14 s and d bosons between the U(5), O(6) and SU(3) limits: the lowest L = 6 level

In the interacting boson model of a nucleus, 14 bosons occupy one s and five d states. With n_d the number of d bosons, d̃_m = (−1)^m d_(−m) and T_k = [d† × d̃] coupled to rank k,
H = −Q·Q + n_d², Q = d†s + s†d̃ − 0.8 (√7/2) T₂,
in units of the quadrupole strength. Bound E, the lowest energy with angular momentum L = 6.

After allowing for any numerical error, bounds are rounded outwards (lower ones down, upper ones up), and gaps come from the printed numbers. In the pair matrices, diagonal elements are rounded down, and the others away from zero.

Q = 0.2 Q′ + 0.8 Q″ mixes generators of O(6) and SU(3), so Q·Q = 0.2 Q′·Q′ + 0.8 Q″·Q″ − 0.28 T₂·T₂. In the labels σ of O(6) and τ of O(5), Q′·Q′ = σ(σ + 4) − τ(τ + 3), while Q″·Q″ = C/2 − 3L(L + 1)/8 with the SU(3) Casimir C = λ² + μ² + λμ + 3λ + 3μ, and T₂·T₂ = [4n_d(n_d + 5) − 4τ(τ + 3) + L(L + 1)]/14. So at L = 6, H = f − 0.2 σ(σ + 4) − 0.4 C, with f = 0.4 n_d + 1.08 n_d² + 0.12 τ(τ + 3) + 13.44, and E is at least the sum of the parts' minima. This L allows τ = 3, 4, 5, 6, 7, … with n_d = τ, τ + 2, …, and f is least at n_d = 3, τ = 3. With σ ≤ 14 and C ≤ 28·31 (at λ = 28, μ = 0), E ≥ 26.52 − 50.4 − 347.2 ≥ −371.08. The first two parts both conserve τ, and together are tridiagonal in n_d, since σ(σ + 4) = 14·18 − P†P with P = d̃·d̃ − s². At τ = 3 the diagonal is (−1.88, 13, 39.72, 78.28, 128.68, 190.92) and the off-diagonal −0.2·(√2420, √3744, √3780, √2720, √1140), with no eigenvalue below −7.51. Next, τ = 4 has none below −0.87, τ = 5 none below 8.16 and τ = 6 none below 19.74, nor do the remaining τ. So E ≥ −7.51 − 347.2 ≥ −354.71.

H is also a sum over 91 pairs, once one-body terms are shared among 13 partners. On the pair states (s², d²) of spin 0, (sd, d²) of spin 2 and d² of spin 4, the pair Hamiltonian, rounded so that its lowest eigenvalues can only fall, is [−0.7693, −4.4722; −4.4722, −0.4124], [−2.4708, 2.9934; 2.9934, 2.3076] and 1.1876, with lowest eigenvalues ≥ −5.0667, −3.9116 and 1.1876. So E ≥ 91·(−5.0667) ≥ −461.07. Fixing ⟨L·L⟩ = 42 gives −316.99. That optimum is no state, since its unrounded moments give Var(n_d) ≈ −29.

Squares of one-body operators can't be negative, so they can be subtracted from H first, as can any multiple of L·L − 42, which vanishes in this sector. The best choice, rounded, is 0.6 (n_d − 7.5)² + 0.498 (L·L − 42). The pair matrices become [−0.9103, −4.4722; −4.4722, 5.0552], [−2.1955, 2.9934; 2.9934, 4.7872] and −3.3048, with lowest eigenvalues ≥ −3.3032, −3.3031 and −3.3048. So E ≥ 91·(−3.3048) ≥ −300.74. Unrounded, the bound is −300.60. Reoptimized, it falls to −308.50 without the squares in n_d, while any other one kind can be left out to these digits.

The lowest L = 6 states of the three symmetry limits, and diagonalization (433 states), give upper bounds. The relaxations' moments are uncertified.
source | bound on E | ⟨n_d⟩ | ⟨n_d²⟩ | ⟨Q·Q⟩
U(5) vibrator | ≤ −120.27 | 3.00 | 9.00 | 129.28
O(6) γ-soft rotor | ≤ −209.78 | 6.67 | 47.76 | 257.55
SU(3) rotor | ≤ −276.69 | 9.25 | 88.58 | 365.27
diagonalization | ≤ −298.23 | 7.43 | 58.23 | 356.46
with squares (30 ms) | ≥ −300.60 | 7.48 | 55.95 | 356.54
pairs and L·L (20 ms) | ≥ −316.99 | 8.11 | 37.09 | 354.08
So −300.60 ≤ E ≤ −298.23, with the lower bound from the unrounded squares, which aren't printed. Relative to the quadrupole energy 356.46, the gaps are 20% for the separate Casimirs, 16% for the tridiagonal bound, 5.3% for pairs with ⟨L·L⟩ fixed and 0.66% with squares.

Two lower bounds and the upper bound, for even L up to 8:
L | tridiagonal | with squares | E ≤
0 | −377.21 | −321.40 | −318.72
2 | −373.60 | −318.44 | −315.81
4 | −366.27 | −311.52 | −308.99
6 | −354.71 | −300.60 | −298.23
8 | −338.47 | −285.62 | −283.45
E(2) − E(0) lies between 0.28 and 5.59, and the ratio [E(4) − E(0)]/[E(2) − E(0)] between 1.76 and 34.75.